Bounds on the magnetization of the t–J model on the chain at n = 5/6

Spin-½ electrons move on an infinite one-dimensional lattice, and the operators c are projected so that no site is doubly occupied. The bonds are j–(j+1). Each site has two bonds.

  H = Σ_bonds [−t T_ij + J(S_i·S_j − (1/4) n_i n_j)],

with T_ij = Σ_σ (c†_iσ c_jσ + h.c.), n_i = n_i↑ + n_i↓ and S_i the spin at i. Here t = 1 and J = 1. There are n = 5/6 electrons per site. Let m be twice the total Sᶻ per site, and e(m) the lowest energy per site at that m. How large can m be in a ground state, with and without a field term −b m?

Bounds are rounded outwards (lower ones down, upper ones up), the lines' intercepts down and trial values Φ up. Percentages come from the printed numbers, and the percentage of saturation is rounded up.

Lower bounds come from Anderson's argument. In a symmetry-averaged state equivalent terms have equal means, so one cell of H − μ Σ n_i − 2bSᶻ has the same mean as any cluster operator h with the same total coefficient for each type of term. That mean is at least the lowest level of h over all particle numbers. The coefficients are optimized on the sites 0 1 2 3 4, and then on 0 1 2 3 4 5 6 7 8, there with T_ij and S_i·S_j allowed on further pairs, in 4 s a point. Upper bounds are from matrix-product states of bond dimension up to 56. The gap between the two is given relative to the energy 0.6168 that the lowest trial state gains over uncorrelated sites, filled at random. These have energy −0.1736.

At m = 1/6, with sites numbered from 1 as listed, the coefficients on five sites, at μ = 0.59 and b = 0.33, round to
  h = −0.35(T_12 + T_45)/2 − 0.65(T_23 + T_34)/2 + 0.33(S_1·S_2 + S_4·S_5)/2 + 0.67(S_2·S_3 + S_3·S_4)/2 − 0.08(n_1 n_2 + n_4 n_5)/2 − 0.17(n_2 n_3 + n_3 n_4)/2 − 0.13(n_1 + n_5)/2 − 0.29(n_2 + n_4)/2 − 0.17 n_3 − 0.11(Sᶻ_1 + Sᶻ_5)/2 − 0.33(Sᶻ_2 + Sᶻ_4)/2 − 0.22 Sᶻ_3.
With 0, 1, 2, … electrons the lowest levels are about 0.00, −0.74, −1.09, −1.29, −1.345, −1.344. The proved minimum gives e ≥ −1.3455 + 0.59 × 5/6 + 0.33 × 1/6 ≥ −0.7989. A separate certificate, not shown, has less rounded coefficients, and its own minimum over all particle numbers gives −0.7977.

At m = 2/3, the coefficients on five sites, at μ = 0.8 and b = 0.82, round to
  h = −0.39(T_12 + T_45)/2 − 0.61(T_23 + T_34)/2 + 0.37(S_1·S_2 + S_4·S_5)/2 + 0.63(S_2·S_3 + S_3·S_4)/2 − 0.06(n_1 n_2 + n_4 n_5)/2 − 0.19(n_2 n_3 + n_3 n_4)/2 − 0.16(n_1 + n_5)/2 − 0.42(n_2 + n_4)/2 − 0.22 n_3 − 0.28(Sᶻ_1 + Sᶻ_5)/2 − 0.83(Sᶻ_2 + Sᶻ_4)/2 − 0.53 Sᶻ_3.
The levels are about 0.00, −0.91, −1.43, −1.662, −1.697, −1.695. The proved minimum gives e ≥ −1.6966 + 0.8 × 5/6 + 0.82 × 2/3 ≥ −0.4833. A separate certificate with less rounded coefficients gives −0.4831.

The table's other lower bounds, including all those on 9 sites, come from separate certificates that are not shown. Unless stated otherwise, what follows uses the better lower bound in each row. Full polarization is m = 5/6. Each certificate holds at every m, as a line of slope b below e(m).
m | lower bound, 5 sites | lower bound, 9 sites | upper bound | gap | the better bound's line
0 | −0.8338 | −0.8027 | −0.7904 | 2.0% | −0.8027
1/6 | −0.7977 | −0.7764 | −0.7645 | 1.9% | −0.8269 + 0.303m
1/3 | −0.7295 | −0.7051 | −0.6946 | 1.7% | −0.8865 + 0.544m
1/2 | −0.6165 | −0.6003 | −0.5910 | 1.5% | −0.9588 + 0.717m
2/3 | −0.4831 | −0.4697 | −0.4629 | 1.1% | −1.0197 + 0.825m
5/6 | −0.3334 | −0.3227 | −0.3183 | 0.71% | –
At full polarization any large enough b will do, so no line is listed.

Without a field, no line may lie above a trial energy at the ground state's m. Here the state with m = 0 reaches −0.7904, so m ≤ (−0.7904 + 0.8269)/0.303 ≤ 0.13. That is 16% of saturation at most. By convexity and spin reversal e(0) is the minimum, so full polarization costs at least −0.3227 + 0.7904 = 0.4677 and at most −0.3183 + 0.8027 = 0.4844 per site. To beat the state with m = 2/3, saturation needs b ≥ (−0.3227 + 0.4629)/(1/6) ≥ 0.841.

In a field, m minimizes e − bm. A line a + sm and a trial value Φ of e − bm then require a + (s − b)m ≤ Φ.
  At b = 0.2 the state with m = 1/6 reaches −0.7978, so m ≤ (−0.7978 + 0.8865)/(0.544 − 0.2) ≤ 0.26.
  At b = 0.3 the state with m = 1/6 reaches −0.8145, so m ≥ (−0.8145 + 0.8027)/(0 − 0.3) ≥ 0.03 and m ≤ (−0.8145 + 0.8865)/(0.544 − 0.3) ≤ 0.30.
  At b = 0.5 the state with m = 1/3 reaches −0.8612, so m ≥ (−0.8612 + 0.8269)/(0.303 − 0.5) ≥ 0.17 and m ≤ (−0.8612 + 0.9588)/(0.717 − 0.5) ≤ 0.45.
  At b = 0.7 the state with m = 1/2 reaches −0.9410, so m ≥ (−0.9410 + 0.8865)/(0.544 − 0.7) ≥ 0.34 and m ≤ (−0.9410 + 1.0197)/(0.825 − 0.7) ≤ 0.63.

Convexity also brackets the field that holds a given m between chords:
  m = 1/6: b ≥ (−0.7764 + 0.7904)/(1/6) ≥ 0.08 and b ≤ (−0.6946 + 0.7764)/(1/6) ≤ 0.50
  m = 1/3: b ≥ (−0.7051 + 0.7645)/(1/6) ≥ 0.35 and b ≤ (−0.5910 + 0.7051)/(1/6) ≤ 0.69
  m = 1/2: b ≥ (−0.6003 + 0.6946)/(1/6) ≥ 0.56 and b ≤ (−0.4629 + 0.6003)/(1/6) ≤ 0.83
  m = 2/3: b ≥ (−0.4697 + 0.5910)/(1/6) ≥ 0.72 and b ≤ (−0.3183 + 0.4697)/(1/6) ≤ 0.91